Delsarte–Yudin bounds for 44 particles on the sphere S³ with the double-Gaussian potential exp(−r²) − 0.5 exp(−3r²)

N = 44 classical particles lie on the unit sphere in ℝ⁴, and r is the chord between two. The energy E sums exp(−r²) − 0.5 exp(−3r²) over all 946 pairs, and E₀ is its minimum. Particles may coincide.

Bounds are rounded outwards (lower ones down, upper ones up). Gaps and the slack on the trial come from the printed bounds.

Write exp(−r²) − 0.5 exp(−3r²) as f(t), with t = x·y = 1 − r²/2. The zonal polynomials of S³ are P₁ = t, P₂ = (4t² − 1)/3, P₃ = 2t³ − t, P₄ = (16t⁴ − 12t² + 1)/5, P₅ = (16t⁵ − 16t³ + 3t)/3, … By the addition theorem, each structure factor S_k = 1 + (1/22) Σ_pairs P_k(t) is a sum of squares. For h = Σ c_k P_k,
E = 968 c₀ − 22 h(1) + Σ_pairs (f − h) + 22 Σ_(k≥1) c_k S_k,
so E₀ ≥ 968 c₀ − 22 h(1) if h ≤ f and c₁, c₂, … ≥ 0. Numerically f = 0.190 + 0.296 P₁ + 0.147 P₂ − 0.000122 P₃ − 0.0491 P₄ − 0.0421 P₅ − 0.0240 P₆ + … The negative P₃ term rules out h = f.

Linear programs find h, and interval arithmetic proves h ≤ f. The dual optimum (uncertified) gives a particle w partners at each contact point t, and its first negative S_k shows the least degree worth trying next.
degree | t (w) with w ≥ 0.01 | f(t) | lower bound | next S_k ≤ −0.002 (k ≤ 20) | seconds
1 | −0.023 (43) | 0.128 | 121.1 | S₂ = −13 | 0.03
2 | −1 (3.4), −0.112 (33.4), 1 (6.2) | 0.018, 0.108, 0.5 | 148.225 | – | 0.02

The best of 300 descents puts the particles on 8 sites, to within r = 0.02: 4 sites holding 6 and 4 sites holding 5. Pairs of sites lie at t = −0.997 (×4), −0.043 (×6), 0.0002 (×12), 0.047 (×6). Its S_k start 0.0058, 0.00022, 0.28, 17, 0.18, 6.1. Its verified energy gives 148.225 ≤ E₀ ≤ 149.159. Random positions average 179.67, so the correlation energy (the amount that the upper bound saves) is 30.51. Relative to the correlation energy, the gap is 92% at degree 1 and 3.1% at 2.

A short certificate is exactly
h = 0.16441 + 0.2408 P₁ + 0.0947 P₂,
with h ≤ f proved on 9 subintervals. It has h(1) = 0.49991 against f(1) = 0.5, so E₀ ≥ 148.15. Its slack on the trial is 1.01. From unrounded values, S₁ supplies 3.1% of that. The table shares out the rest, assigning the trial's pairs to the nearest local minimum of f − h.
t | P₁, P₂ | f | h | pairs | share of slack
−1 | −1, 1 | 0.01831 | 0.01831 | 120 | 1.8%
−0.112 | −0.112, −0.317 | 0.10754 | 0.10746 | 726 | 94.2%
1 | 1, 1 | 0.50000 | 0.49991 | 100 | 0.9%

The same h gives E₀ ≥ 0.082205N² − 0.249955N for every N.
N | lower | trial's sites × occupancy | upper
42 | 134.511 | 2×6 + 6×5 | 135.462
43 | 141.248 | 3×6 + 5×5 | 142.245
44 | 148.15 | 4×6 + 4×5 | 149.159
45 | 155.21 | 5×6 + 3×5 | 156.29
46 | 162.44 | 6×6 + 2×5 | 163.56

Must particles come close? If all pairs have r ≥ r₀, h ≤ f is only needed there, and degree 20 gives E ≥ 148.266 for r₀ = 0.02, E ≥ 148.476 for r₀ = 0.05 and E ≥ 149.217 for r₀ = 0.1. The last exceeds the upper bound, so every ground state has a pair with r < 0.1.